Stark shift of singlet SiBr₂ at 8 kV/cm

Treat singlet SiBr₂ as a rigid rotor with principal axes a, b and c, ignoring nuclear spin. Its calculated dipole (B3LYP/def2-TZVPPD) is 1.05 D along the b axis. With no angular momentum about the field, a state is a function of the field's direction n = (x, y, z) in the frame (a, b, c). In GHz, with its rounded rotational constants, a coupling of 0.5034 per D·kV/cm and L = −i n×∇ on the unit sphere,

H = 10.6 L_x² + 1.02 L_y² + 0.927 L_z² − 4.23y.

Bound its lowest eigenvalue E, and how well 8 kV/cm orients the dipole. All claims are about this model, not about experiment.

Bounds, including derived ones and any figure marked "at least", are rounded outwards (lower ones down, upper ones up). Gaps and percentages come from the printed bounds.

The field term alone gives E ≥ −4.23. To use the kinetic energy, take Barta's bound E ≥ min Hψ/ψ with ψ = exp(k·n). The linear part of this local energy is (11.527k_y − 4.23)y, when k_x = k_z = 0, and the rest is −10.6(n×k)_x² − 1.02(n×k)_y² − 0.927(n×k)_z². Cancelling the linear part, with k ≈ (0, 0.367, 0), proves E ≥ −1.428. The better choice k = (0, 0.3, 0) has

Hψ/ψ ≈ −0.7719y − 0.0834x² − 0.954z².

Add 0.955(x² + y² + z² − 1), which is zero, and complete the squares:

0.8716x² + 0.955(y − 0.4041)² + 0.001z² − 1.111.

Done in exact fractions, this gives E ≥ −1.111.

From above, k = (0, 0.35, 0) has |⟨n⟩| = coth 2|k| − 1/(2|k|) = 0.226050, with |k| = 0.350000, and energy (0.226050/0.350000)(5.7635·0.35² − 4.23·0.35). Hence E ≤ −0.5001.

For a convergent ladder, keep the spherical harmonics up to J, and within the rest replace the field term by its minimum, −4.23. That lowers H and leaves only shell J + 1 coupled; higher shells lie above 0.927(J + 2)(J + 3) − 4.23. At J = 0 the coupled levels solve E = −4.23²/[3(7.297 − E)], the rest of shell 1 lies at −2.283 and 7.390, and the bound is the least of all these.

J | lower | Ritz (upper) | gap/|E| | time
0 | −2.3 | 0 | 453% | 5 ms
1 | −0.524 | −0.496 | 5.5% | 6 ms
2 | −0.50727 | −0.50699 | 0.055% | 6 ms
3 | −0.5072101 | −0.5072085 | 0.00032% | 7 ms
4 | −0.50720981 | −0.50720979 | 3.9×10⁻⁶% | 7 ms

So the exponentials miss E by 119% from below and 1.4% from above, and the ladder passes them at J = 1 and J = 2. Second-order perturbation theory, −(4.23²/11.527)/3 = −0.5174, is too low by at least 0.010. Harmonic libration about the field, with quanta 2.800 and 9.470, gives half their sum less 4.23, or 1.905, too high by at least 2.4.

E is concave in the field, and its slope against the relative field is −4.23⟨cos⟩, for the angle between dipole and field. At 7.92 and 8.08 kV/cm it is at least −0.497313 and −0.517199, against at most −0.507209 midway. So (−0.497313 + 0.507209)/0.01 ≤ 4.23⟨cos⟩ ≤ (−0.507209 + 0.517199)/0.01, and for singlet SiBr₂ ⟨cos⟩ lies in [0.2339, 0.2362]. The next eigenvalue of this H, 1.947 above E without a field, lies in [1.680661, 1.680662] by the last row's matrices, which is 2.18787 to 2.18788 above it.

Gaps and ratios use the printed bounds unless stated. Intermediate decimals and uncertified values are each rounded from full precision. The comparisons with E use the table's best bounds, which are tighter than the worked exponentials'.